Is the CCSD density matrix that of any state? H₂BCHNH with C–N at 1.5 Å, (8e, 8o)

The model geometry is Cs, with these bond lengths in Å: C–N 1.28; B–C 1.56; N–H1 1.03; C–H2 1.10; B–H3, B–H4 1.20. Angles: N–C–B 123°, H2–C–B 121°, H3–B–C 120°, H1–N–C 112°. Dihedrals: N–C–B–H3 88°, H1–N–C–B 0°, H2–C–B–H3 −92°. From there C–N is set to 1.5 Å, the pieces moving rigidly. H is the Coulomb Hamiltonian of 8 electrons in the 8 natural orbitals of a ¹A′ CASSCF/cc-pVDZ solution, with 7 inner orbitals (6 a′, 1 a″) kept full. This finite model is defined by its integrals in double precision, and its lower bounds say nothing about the continuum.

Orbitals (Cs labels; main atomic weights):
1 (a′): σ(C–H2); H2 1s 41%, C 2p 38%
2 (a′): σ(N–H1); N 2p 54%, H1 1s 37%
3 (a′): σ(C–N); N 2p 52%, C 2p 35%
4 (a″): π(C–N); N 2p 56%, C 2p 42%
5 (a″): π*(C–N); C 2p 54%, N 2p 43%
6 (a′): σ*(C–N); N 2p 32%, C 2p 30%, C 2s 19%
7 (a′): σ*(N–H1); H1 1s 52%, N 2p 31%
8 (a′): σ*(C–H2); H2 1s 53%, C 2p 30%

The determinant Φ with occupations |22220000⟩ lies at −119.2231 hartree. E is H's lowest singlet eigenvalue, in millihartree (mEh) from there, and −E will be called the correlation energy. Which positivity conditions do the CCSD moments break, and does that take the CCSD energy below E?

Energy bounds are rounded outwards (lower ones down, upper ones up), and the Hartree–Fock, MP2, CCSD and CCSD(T) energies towards E. The bounds' gaps, and the percentages that follow, come from the printed numbers.

⟨H⟩ is linear in the one- and two-electron density matrices (the moments), so its minimum under conditions that every state obeys is a lower bound, here certified in interval arithmetic. The minimizing moments are called the optimum. With annihilators a, occupations n = a†a and their total N, ⟨B†B⟩ ≥ 0 for any linear combination B of monomials aa (D), a†a† (Q) or a†a (G). For aaa (T1) or a†aa (T2), the three-electron terms cancel in ⟨B†B + BB†⟩ ≥ 0. The moments are spin-invariant, and obey the sum rules ⟨X(N − 8)⟩ = ⟨XS_z⟩ = 0 for X = 1 or a†a.

Full CI (924 ¹A′ functions) gives a state Ψ with the leading weights |22220000⟩ 0.898, |22202000⟩ 0.050, |22111100⟩ 0.016, |20220020⟩ 0.0069, |22020200⟩ 0.0068, |02220002⟩ 0.0060. Ψ proves E ≤ −141.439 and is numerically exact, so a lower bound's gap to that is its own slack. MP2, CCSD (iterated from the CISD amplitudes) and CCSD(T) are floating-point values for the same H, on the restricted Hartree–Fock solution that Φ relaxes to. Its HOMO–LUMO gap is 0.56 hartree. In mEh from Φ, it lies at −0.362, MP2 at −119.013, CCSD at −139.830 and CCSD(T) at −140.207.

The CCSD moments are symmetrized matrix elements between its left (Λ) and right states. They obey the sum rules and give its energy, but since the two states differ, squares need not be positive. Like the optima, they are uncertified. In this selection, n with no arrow counts both spins, and S is an orbital's spin.
rounded mean of | Ψ | CCSD | DQG+T1+T2 | DQG
n₁ | 1.980 | 1.980 | 1.980 | 1.976
n₂ | 1.975 | 1.975 | 1.975 | 1.971
n₃ | 1.961 | 1.963 | 1.960 | 1.956
n₄ | 1.872 | 1.876 | 1.872 | 1.857
n₅ | 0.128 | 0.124 | 0.128 | 0.144
n₆ | 0.040 | 0.038 | 0.042 | 0.044
n₇ | 0.024 | 0.024 | 0.025 | 0.028
n₈ | 0.020 | 0.019 | 0.020 | 0.023
a†₅↑a†₅↓a₄↓a₄↑ | −0.220 | −0.217 | −0.219 | −0.233
a†₆↑a†₆↓a₃↓a₃↑ | −0.089 | −0.087 | −0.090 | −0.098
a†₇↑a†₇↓a₂↓a₂↑ | −0.087 | −0.087 | −0.087 | −0.095
S₃·S₆ | −0.011 | −0.010 | −0.010 | −0.012
S₄·S₅ | −0.011 | −0.010 | −0.010 | −0.008

An eigenvalue is the least value of a condition's mean square over B with coefficients of norm 1. For the CCSD moments:
condition | eigenvalue | its operator B
D | −0.00031 | 0.78 a₅↓a₅↑ − 0.56 a₆↓a₆↑ + 0.17 a₄↓a₄↑ − 0.17 a₈↓a₈↑ − 0.16 a₇↓a₇↑ + …
Q | −0.00031 | 0.75 a†₄↑a†₄↓ − 0.61 a†₃↑a†₃↓ + 0.16 a†₅↑a†₅↓ − 0.14 a†₂↑a†₂↓ − 0.10 a†₁↑a†₁↓ + …
G | −0.00029 | 0.51 a†₃↑a₆↑ − 0.51 a†₃↓a₆↓ − 0.39 a†₄↑a₅↑ + 0.39 a†₄↓a₅↓ − 0.19 a†₂↑a₇↑ + …
T1 | above −10⁻⁵ | –
T2 | −0.00084 | 0.48 n₅↑a₄↑ + 0.46 n₅↓a₄↑ + 0.31 a†₆↑a₅↑a₃↑ − 0.31 a†₄↓a₅↓a₅↑ − 0.28 n₄↓a₄↑ + …

CCSD violates D, for example on orbitals 4 [π(C–N)], 5 [π*(C–N)] and 6 [σ*(C–N)]. Take B₁ = a₄↓a₄↑, B₂ = a₅↓a₅↑ and B₃ = a₆↓a₆↑.
rounded mean of | Ψ | CCSD
B₁†B₁ = n₄↑n₄↓ | 0.92512 | 0.92732
B₂†B₂ = n₅↑n₅↓ | 0.05326 | 0.05111
B₃†B₃ = n₆↑n₆↓ | 0.00935 | 0.00849
B₁†B₂ = a†₄↑a†₄↓a₅↓a₅↑ | −0.21990 | −0.21747
B₁†B₃ = a†₄↑a†₄↓a₆↓a₆↑ | −0.01885 | −0.01865
B₂†B₃ = a†₅↑a†₅↓a₆↓a₆↑ | 0.00566 | 0.00575
For B = 3B₁ + 13B₂ − 2B₃, the last column gives ⟨B†B⟩ = 9×0.92732 + 169×0.05111 + 4×0.00849 − 78×0.21747 + 12×0.01865 − 52×0.00575 = −0.02043, against 0.14410 in Ψ.

CCSD violates Q, for example on orbitals 3 [σ(C–N)], 4 [π(C–N)] and 5 [π*(C–N)]. Take B₁ = a†₅↑a†₅↓, B₂ = a†₄↑a†₄↓ and B₃ = a†₃↑a†₃↓.
rounded mean of | Ψ | CCSD
B₁†B₁ = (1−n₅↑)(1−n₅↓) = 1 − n₅↑ − n₅↓ + n₅↑n₅↓ | 0.92506 | 0.92729
B₂†B₂ = (1−n₄↑)(1−n₄↓) = 1 − n₄↑ − n₄↓ + n₄↑n₄↓ | 0.05320 | 0.05108
B₃†B₃ = (1−n₃↑)(1−n₃↓) = 1 − n₃↑ − n₃↓ + n₃↑n₃↓ | 0.00912 | 0.00824
B₁†B₂ = a₅↓a₅↑a†₄↑a†₄↓ = a†₄↑a†₄↓a₅↓a₅↑ | −0.21990 | −0.21747
B₁†B₃ = a₅↓a₅↑a†₃↑a†₃↓ = a†₃↑a†₃↓a₅↓a₅↑ | −0.01308 | −0.01288
B₂†B₃ = a₄↓a₄↑a†₃↑a†₃↓ = a†₃↑a†₃↓a₄↓a₄↑ | 0.00453 | 0.00466
For B = 2B₁ + 9B₂ − 2B₃, the last column gives ⟨B†B⟩ = 4×0.92729 + 81×0.05108 + 4×0.00824 − 36×0.21747 + 8×0.01288 − 36×0.00466 = −0.01404, against 0.07108 in Ψ.

CCSD violates G, for example on orbitals 3 [σ(C–N)], 4 [π(C–N)], 5 [π*(C–N)] and 6 [σ*(C–N)]. Take B₁ = a†₅↑a₃↓, B₂ = a†₆↑a₄↓ and B₃ = a†₄↑a₆↓.
rounded mean of | Ψ | CCSD
B₁†B₁ = n₃↓(1−n₅↑) = n₃↓ − n₃↓n₅↑ | 0.92386 | 0.92529
B₂†B₂ = n₄↓(1−n₆↑) = n₄↓ − n₄↓n₆↑ | 0.92343 | 0.92483
B₃†B₃ = (1−n₄↑)n₆↓ = n₆↓ − n₄↑n₆↓ | 0.00767 | 0.00587
B₁†B₂ = a†₃↓a₅↑a†₆↑a₄↓ = −a†₃↓a†₆↑a₅↑a₄↓ | 0.00237 | 0.00240
B₁†B₃ = a†₃↓a₅↑a†₄↑a₆↓ = a†₃↓a†₄↑a₆↓a₅↑ | 0.07410 | 0.07197
B₂†B₃ = a†₄↓a₆↑a†₄↑a₆↓ = −a†₄↑a†₄↓a₆↓a₆↑ | 0.01885 | 0.01865
For B = 3B₁ + B₂ − 39B₃, the last column gives ⟨B†B⟩ = 9×0.92529 + 0.92483 + 1521×0.00587 + 6×0.00240 − 234×0.07197 − 78×0.01865 = −0.10057, against 2.10876 in Ψ.

The lower bounds L are:
conditions | L | gap over −E | seconds
DQ | −1377.630 | 874% | 0.1
DQG | −153.381 | 8.4% | 0.2
DQG+T1 | −145.180 | 2.6% | 0.5
DQG+T1+T2 | −142.098 | 0.47% | 4.0
Each comes with an identity ⟨H⟩ − L = a sum of squares, which holds for any moments that obey the sum rules. Split by condition, the certificates found give, in mEh:
certificate | moments | D | Q | G | T1 | T2 | rounding | ⟨H⟩ − L
DQ | Ψ | 618.532 | 617.658 | – | – | – | 0.001 | 1236.191
DQ | CCSD | 619.767 | 618.034 | – | – | – | −0.001 | 1237.800
DQG | Ψ | 1.034 | 0.871 | 10.036 | – | – | 0.001 | 11.942
DQG | CCSD | 0.974 | 0.829 | 11.748 | – | – | 0.000 | 13.551
DQG+T1 | Ψ | 0.067 | 0.299 | 2.078 | 1.296 | – | 0.001 | 3.741
DQG+T1 | CCSD | 0.012 | −0.049 | 4.139 | 1.248 | – | 0.000 | 5.350
DQG+T1+T2 | Ψ | 0.004 | 0.004 | 0.332 | 0.009 | 0.308 | 0.002 | 0.659
DQG+T1+T2 | CCSD | −0.001 | −0.001 | 1.314 | 0.009 | 0.948 | −0.001 | 2.268

CCSD is at least 1.609 mEh above E (about 1.1% of −E), although no state has its moments. CCSD(T) is at least 1.232 mEh above E (about 0.87% of −E). MP2 is at least 22.426 mEh above E (about 16% of −E).